The third heavy-hole miniband of a GaAs/AlGaAs superlattice with ten layers in 15.5 nm

At zero in-plane momentum, a heavy hole's envelope u(z) has H = −(d/dz) p (d/dz) + V, with p = (38.1/m) meV nm² for a relative mass m. These model layers repeat without end:

layer | material | d (nm) | V (meV) | m
1 | Al0.4Ga0.6As | 1 | 200 | 0.39
2 | GaAs | 2 | 0 | 0.35
3 | Al0.2Ga0.8As | 1.2 | 100 | 0.37
4 | GaAs | 1.5 | 0 | 0.35
5 | Al0.2Ga0.8As | 0.5 | 100 | 0.37
6 | Al0.1Ga0.9As | 2.5 | 50 | 0.36
7 | Al0.3Ga0.7As | 0.8 | 150 | 0.38
8 | GaAs | 2.5 | 0 | 0.35
9 | Al0.2Ga0.8As | 1 | 100 | 0.37
10 | Al0.1Ga0.9As | 2.5 | 50 | 0.36

Enclose miniband 3 for all Bloch vectors, in meV.

All bounds are rounded outwards (lower ones down, upper ones up). Widths, gaps and percentages come from the printed bounds.

A free (Neumann) cut lets u jump, so it can only lower the levels. A hard (Dirichlet) one forces u = 0, and can only raise them. Neither leaves any dependence on the Bloch vector. Cutting all ten interfaces leaves boxes with levels V + p(jπ/d)², from j = 0 if free and j = 1 if hard. Here p ≈ 97.69, 108.86, 102.973, 108.86, 102.973, 105.8, 100.26, 108.86, 102.973, 105.8 and pπ²/d² ≈ 964.2, 268.6, 705.8, 477.5, 4065, 167.1, 1546, 171.9, 1016, 167.1. Rounded outwards, the free levels start 0, 0, 0, 50 and the hard ones 172, 218, 218, 269.

Cutting through the middles of layers 1, 3, 5, 7 and 9 leaves five wells.

between layers | lowest free levels ≥ | lowest hard levels ≤
1 and 3 | 42.2, 199.8 | 115.7, 462.1
3 and 5 | 33.0, 255.9 | 198.1
5 and 7 | 64.3 | 155.0
7 and 9 | 27.5, 150.3 | 93.5, 374.2
9 and 1 | 72.2 | 136.5, 396.1

Sorted, these put miniband 3 in [42.2, 136.5] and miniband 4 above 64.3, which doesn't separate them.

Each level is certified by a count. A layer's solution with end values u and w gives ⟨H − E⟩ = a(u² + w²) − 2buw, where q = √(|E − V|/p), a = pq cot qd and b = pq/sin qd (hyperbolic if E < V). Adding these forms gives an exact Schur complement, a cyclic matrix in which neighbouring interfaces couple by −b (the last by +b if u is antiperiodic). So the levels below E number Σ ⌊qd/π⌋, over layers with E > V, plus that matrix's negative pivots (Wittrick–Williams).

By Floquet theory the bottom of miniband 3 is the third periodic level. At E = 75.6, with p and q unrounded in the later columns:

layer | E − V | q | qd | a | b
1 | −124.4 | 1.1284 | 1.128 | 136.02 | 79.67
2 | 75.6 | 0.8334 | 1.667 | −8.73 | 91.14
3 | −24.4 | 0.4868 | 0.584 | 95.36 | 81.12
4 | 75.6 | 0.8334 | 1.250 | 30.14 | 95.59
5 | −24.4 | 0.4868 | 0.243 | 210.00 | 203.93
6 | 25.6 | 0.4918 | 1.230 | 18.49 | 55.24
7 | −74.4 | 0.8614 | 0.689 | 144.57 | 115.93
8 | 75.6 | 0.8334 | 2.083 | −51.05 | 104.10
9 | −24.4 | 0.4868 | 0.487 | 110.98 | 99.02
10 | 25.6 | 0.4918 | 1.230 | 18.49 | 55.24

From the interface before layer 1, the diagonal is 154.51, 127.29, 86.63, 125.50, 240.14, 228.49, 163.06, 93.52, 59.93, 129.47 and the corner entry −55.24. These rounded entries have pivots 155, 86.2, −9.7, 802, 229, 46.7, 97.7, −44.0, 306, 2.4, of the same signs as the exact ones, so the count is 0 + 2 = 2 and the bottom is above 75.6.

The top of miniband 3 is the third antiperiodic level. At E = 81:

layer | E − V | q | qd | a | b
1 | −119 | 1.1037 | 1.104 | 134.47 | 80.36
2 | 81 | 0.8626 | 1.725 | −14.62 | 95.03
3 | −19 | 0.4296 | 0.515 | 93.28 | 82.13
4 | 81 | 0.8626 | 1.294 | 26.69 | 97.62
5 | −19 | 0.4296 | 0.215 | 209.10 | 204.37
6 | 31 | 0.5412 | 1.353 | 12.67 | 58.66
7 | −69 | 0.8296 | 0.664 | 143.21 | 116.58
8 | 81 | 0.8626 | 2.157 | −62.29 | 112.68
9 | −19 | 0.4296 | 0.430 | 109.23 | 99.87
10 | 31 | 0.5412 | 1.353 | 12.67 | 58.66

From the interface before layer 1, the diagonal is 147.14, 119.85, 78.66, 119.97, 235.79, 221.77, 155.88, 80.92, 46.94, 121.90 and the corner entry 58.66. These rounded entries have pivots 147, 76.0, −40.2, 288, 203, 15.7, −63.6, 295, 3.8, −86.4, of the same signs as the exact ones, so the count is 0 + 3 = 3 and the top is below 81.

Bisecting on the same count gives the levels for each choice of cut:

cut at | bottom ≥ | top ≤ | excess over the last row's width | time
every interface | 0 | 218 | 4060% | –
every barrier | 42.2 | 136.5 | 1700% | 1.0 s
middle of layer 1 only | 73.8 | 88.8 | 186% | 0.3 s on average
middle of layer 2 only | 71.2 | 98.4 | 419% | –
middle of layer 3 only | 51.5 | 84.2 | 524% | –
middle of layer 4 only | 56.0 | 94.0 | 625% | –
middle of layer 5 only | 74.8 | 98.6 | 354% | –
middle of layer 6 only | 73.2 | 90.6 | 232% | –
middle of layer 7 only | 72.88 | 81.30 | 61% | –
middle of layer 8 only | 53.4 | 94.1 | 677% | –
middle of layer 9 only | 73.09 | 82.42 | 78% | –
middle of layer 10 only | 75.47 | 81.28 | 11% | –
no cut | 75.69 | 80.93 | – | 0.2 s

The free cut in layer 3 loses about 24 at the bottom. Adding γu² just after it and subtracting γu² just before it changes nothing in the uncut crystal, but makes the bound 73.57 at γ = −220, 75.68 at γ = −430 and 74.93 at γ = −870 meV nm. These γ are chosen from the uncut crystal's edge state, as about half, once and twice its p(du/dz)/u ≈ −435 there.

With no cut, the bottom is also at most 75.70 and the top at least 80.92, so the width lies in [5.22, 5.24]. Miniband 2 ends in [51.57, 51.58], so the gap below lies in [24.11, 24.13]. Miniband 4 starts in [98.60, 98.61], so the gap above lies in [17.67, 17.69].